Hydrogen in a hard sphere with a field gradient, a trigonal field and a magnetic field

In atomic units and without spin, H = ½(p + A)² − 1/r + 0.003(2z² − x² − y²) + 0.001(x³ − 3xy²), with A = 0.2(−y, x, 0), in the continuum ball r < 6, with ψ = 0 at its wall. Enclose E, the lowest level with L_z ≡ 1 mod 3 and odd parity in z. Levels are counted within that sector.

Bounds are rounded outwards (lower ones and floors down, upper ones up). Gaps come from the printed numbers.

Split off U = 0.003(2z² − x² − y²) + 0.001(x³ − 3xy²) + 0.02(x² + y²), which is at least −0.108 − 0.216 = −0.324 in the ball. The rest, including 0.2L_z, separates, and local energies bound its first levels:
level | orbital (m) | at least | with U = −0.324
1 | 4f (−2) | 0.0215 | −0.3025
2 | 7i (−5) | 0.3092 | −0.0148
3 | 3d (1) | 0.3803 | 0.0563
4 | 6h (−2) | 0.5829 | 0.2589
5 | 5f (−2) | 0.7933 | 0.4693
6 | 10m (−8) | 0.8771 | 0.5531
7 | 5g (1) | 0.8875 | 0.5635
8 | 4d (1) | 1.0020 | 0.6780

Try f = r²(6 − r)Y(2, 1), where Y(ℓ, m) are normalized spherical harmonics with Condon–Shortley signs.
  (2z² − x² − y²)Y(2, 1) = r²[(2/7)Y(2, 1) + (2√6/7)Y(4, 1)], and ⟨r²⟩ = 1008/55.
  (x³ − 3xy²)Y(2, 1) = r³[−(2√7/21)Y(3, −2) − (4√231/231)Y(5, 4) + (2√77/231)Y(5, −2)], and ⟨r³⟩ = 4536/55.
  (x² + y²)Y(2, 1) = r²[(4/7)Y(2, 1) − (2√6/21)Y(4, 1)], and ⟨r²⟩ = 1008/55.
With ⟨½p²⟩ = 1/2 and ⟨1/r⟩ = 1/4, ⟨H⟩ ≈ 0.5 − 0.25 + 0.2 + 0.015709 + 0.20945, so E ≤ 0.6752, and the variance is 0.1735. Temple's bound E ≥ ⟨H⟩ − variance/(ρ − ⟨H⟩) needs a floor ρ under level 2 but above ⟨H⟩, and −0.0148 is too low.

To raise it, replace U by sU − 0.324(1 − s), so that every level rises with s. A floor ρ for one level then stays valid at larger s. There, each negative root of (H − ρ)v = μ(H − ρ)²v in a basis gives a floor ρ + 1/μ for one of the levels below (Lehmann). With 225 polynomials, and each s chosen beforehand from their Ritz values:
s | floor used | new floors, from level 1 | seconds, given the matrices
0.15 | 0.6780 for level 8 | −0.2209, 0.0795, 0.1311, 0.3433, 0.5464, 0.6441, 0.6546 | 0.02
0.3 | 0.6441 for level 6 | −0.1398, 0.1734, 0.2053, 0.4272, 0.6235 | 0.01
0.6 | 0.6235 for level 5 | 0.0205, 0.3522, 0.3598, 0.5939 | 0.02
0.95 | 0.5939 for level 4 | 0.2049, 0.5210, 0.5750 | 0.02
1 | 0.5750 for level 3 | 0.2310, 0.5449 | 0.02
With ρ = 0.5449 as the floor for level 2, the single function f still gives nothing. Two orthogonal functions, each normalized, do better:
function | row of H | row of H² | coefficient
r³(6 − r)Y(3, −2) | 0.4116, 0.4438 | 0.55884, 1.61784 | 10
r³(6 − r)(r − 9/2)Y(3, −2) | 0.4438, 1.4349 | 1.61784, 5.62818 | −3
That mixture has ⟨H⟩ ≈ 27.4461/109 ≈ 0.2518, ⟨H²⟩ ≈ 9.46722/109 ≈ 0.08686 and variance 0.0235, so 0.171 ≤ E ≤ 0.252.

Lehmann's lower bound is Temple's for the best mixture. Here it and Ritz's upper bound use polynomials in r, x, y and z that vanish at the wall, and Δ ≈ 0.314 is the distance to level 2.
degree | functions | Lehmann from 0.5449 | Ritz | gap/Δ | seconds, given the matrices
3 | 1 | no bound | 0.6752 | – | 0.003
4 | 3 | −2.3 | 0.5 | 8.9 | 0.003
5 | 6 | 0.187 | 0.246 | 0.19 | 0.003
6 | 11 | 0.2281 | 0.2334 | 0.017 | 0.003
7 | 18 | 0.2297 | 0.2320 | 0.0073 | 0.004
9 | 39 | 0.231023 | 0.231075 | 1.7e-4 | 0.005
11 | 72 | 0.2310618 | 0.2310656 | 1.2e-5 | 0.007
13 | 120 | 0.231065223 | 0.231065268 | 1.4e-7 | 0.01
The first floor, −0.0148, is below E itself.

The best function has ⟨2z² − x² − y²⟩ ≈ 1.19 (f has 5.24), ⟨x³ − 3xy²⟩ ≈ −4.09 (f has 0) and ⟨x² + y²⟩ ≈ 9.92 (f has 10.5), and its largest weights are 0.9912 on Y(3, −2), 0.0036 on Y(5, −2), 0.0032 on Y(6, −5), 0.0019 on Y(2, 1) and 1.0e-4 on Y(4, 1) (uncertified).

Scaling the applied fields:
factor | steps in s | level 2's floor before | after | lower | upper
0.1 | 1 | 0.3491 | 0.3837 | 0.203178 | 0.203179
0.3 | 1 | 0.2043 | 0.3216 | 0.258271 | 0.258272
0.7 | 2 | 0.0935 | 0.4071 | 0.246844 | 0.246845
1 | 5 | −0.0148 | 0.5449 | 0.231065 | 0.231066
At factor 1.3 no bound was found.